Grand potential of free fermions on the close-packed triangular bilayer with two types of bond at T = 1

The infinite close-packed triangular bilayer has sites A and B in each cell (r₁,r₂). With a bare letter meaning cell 0, the bonds of type 1 are the translates of A–A(1,0), A–A(0,1), A–A(1,−1), A–B, A–B(−1,0) and A–B(0,−1); those of type 2 are the translates of B–B(1,0), B–B(0,1) and B–B(1,−1). Spinless fermions hop with the one-particle matrix h, whose elements are −2 on type 1 and −1 on type 2, with site energies 2 measured from the chemical potential. With Boltzmann's constant 1, bound W = 1 − T ln 2 − Ω, where Ω is the grand potential per site.

Bounds are rounded outwards (lower ones down, upper ones up), and the gaps between them come from the printed numbers.

Over h's eigenvalues ε, Ω = ⟨ε⟩/2 − T⟨ln 2cosh(ε/2T)⟩. So W is the mean of g(x) = ln cosh((1/2)√x) over the spectrum of x = h². As a sum of T ln(1 + x/ν²) over Matsubara frequencies ν, g has derivatives of alternating sign. The absolute entries of h map the site weights (3, 2) to (54, 34), at most 18 times as much, so x ≤ 324.

Summing the squares in a row of hᵏ gives the diagonal of h²ᵏ.
At A, h²: 10×2² = 40; h⁴: 40² + 3×12² + 6×8² + 6×6² + 15×4² = 2872; h⁶: 6×172² + 3×132² + 6×44² + 12×42² + 6×40² + 6×28² + 12×24² + 6×14² + 7×8² = 285400.
At B, h²: 4×2² + 6×1² = 22; h⁴: 22² + 3×12² + 6×6² + 3×4² + 12×2² + 6×1² = 1234; h⁶: 3×132² + 6×71² + 12×42² + 6×28² + 6×26² + 6×16² + 6×14² + 8² + 12×3² + 6×1² = 115336.

For k = 0, 1, …, the moments mₖ = ⟨xᵏ⟩ begin 1, 31, 2053, 200368, 25066861, 3603307246, 556796965432, 89500091960128. The means of (324 − x)xᵏ begin 293, 7991, 464804, 39852371, 4518355718, 610674582272.

A Gauss, Radau or Lobatto rule replaces the spectrum by a few weighted nodes with the same moments up to order K, fixing none, one or both ends of x's range as nodes. The others are the roots of a polynomial that is orthogonal under the weight which vanishes at those ends. The rule integrates a Hermite interpolant of g, whose remainder has one sign, so rules with a node at 0 give lower bounds and the others upper bounds.
K = 1: Lobatto gives (293/324) g(0) + (31/324) g(324), so W ≥ 0.794.
   Gauss gives g(31), so W ≤ 2.095.
K = 2: Radau gives 0.5319 g(0) + (961/2053) g(2053/31), so W ≥ 1.580.
   Radau gives 0.98744 g(7991/293) + 0.01256 g(324) ≈ 1.8993 + 0.1043, so W ≤ 2.004.
K = 3: Lobatto gives 0.4803 g(0) + 0.5168 g(58.17) + 0.002901 g(324) ≈ 0 + 1.6128 + 0.0241, so W ≥ 1.636.
   Gauss, from the roots of 364x² − 45575x + 665533, gives 0.8456 g(16.88) + 0.15442 g(108.33) ≈ 1.165 + 0.697, so W ≤ 1.862.
K = 4: Radau, from the roots of 60503x² − 11082339x + 342876673, gives 0.3603 g(0) + 0.5843 g(39.42) + 0.05541 g(143.7) ≈ 0 + 1.430 + 0.294, so W ≥ 1.724.
   Radau, from the roots of x² − 110.0834x + 1415.947, gives 0.8015 g(14.87) + 0.19769 g(95.212) + 0.0007969 g(324) ≈ 1.007 + 0.827 + 0.007, so W ≤ 1.841.

Gaps are relative to the last row's midpoint, W ≈ 1.77, and some odd K are skipped.
K | W ≥ | W ≤ | gap/W
5 | 1.732 | 1.792 | 3.4%
6 | 1.756 | 1.788 | 1.8%
7 | 1.759 | 1.779 | 1.1%
8 | 1.767 | 1.778 | 0.62%
10 | 1.7698 | 1.7733 | 0.20%
12 | 1.7708 | 1.7720 | 0.068%
14 | 1.77111 | 1.77153 | 0.024%
16 | 1.77121 | 1.77137 | 0.0090%
18 | 1.771255 | 1.771310 | 0.0031%
20 | 1.771268 | 1.771289 | 0.0012%
These rules and 20 exact moments took 0.3 s. The high-temperature series begins with about 3.875 − 10.69 + 69.57 − 660.6 ≈ −597.8, with growing terms. Over a range of T, K = 8 gives:
T | W ≥ | W ≤
4 | 0.845730 | 0.845732
2 | 1.33637 | 1.33671
1 | 1.767 | 1.778
1/2 | 2.033 | 2.080
1/4 | 2.170 | 2.251

The derivatives of ½√x tanh(√x/2T) and of √x alternate too. At K = 20, the first gives the energy −1.29291 ≤ ⟨H − μN⟩ ≤ −1.29272 per site, hence for the entropy s = (⟨H − μN⟩ − Ω)/T, 0.17150 ≤ s ≤ 0.17172. The second gives −1.390 ≤ Ω ≤ −1.365 at T = 0.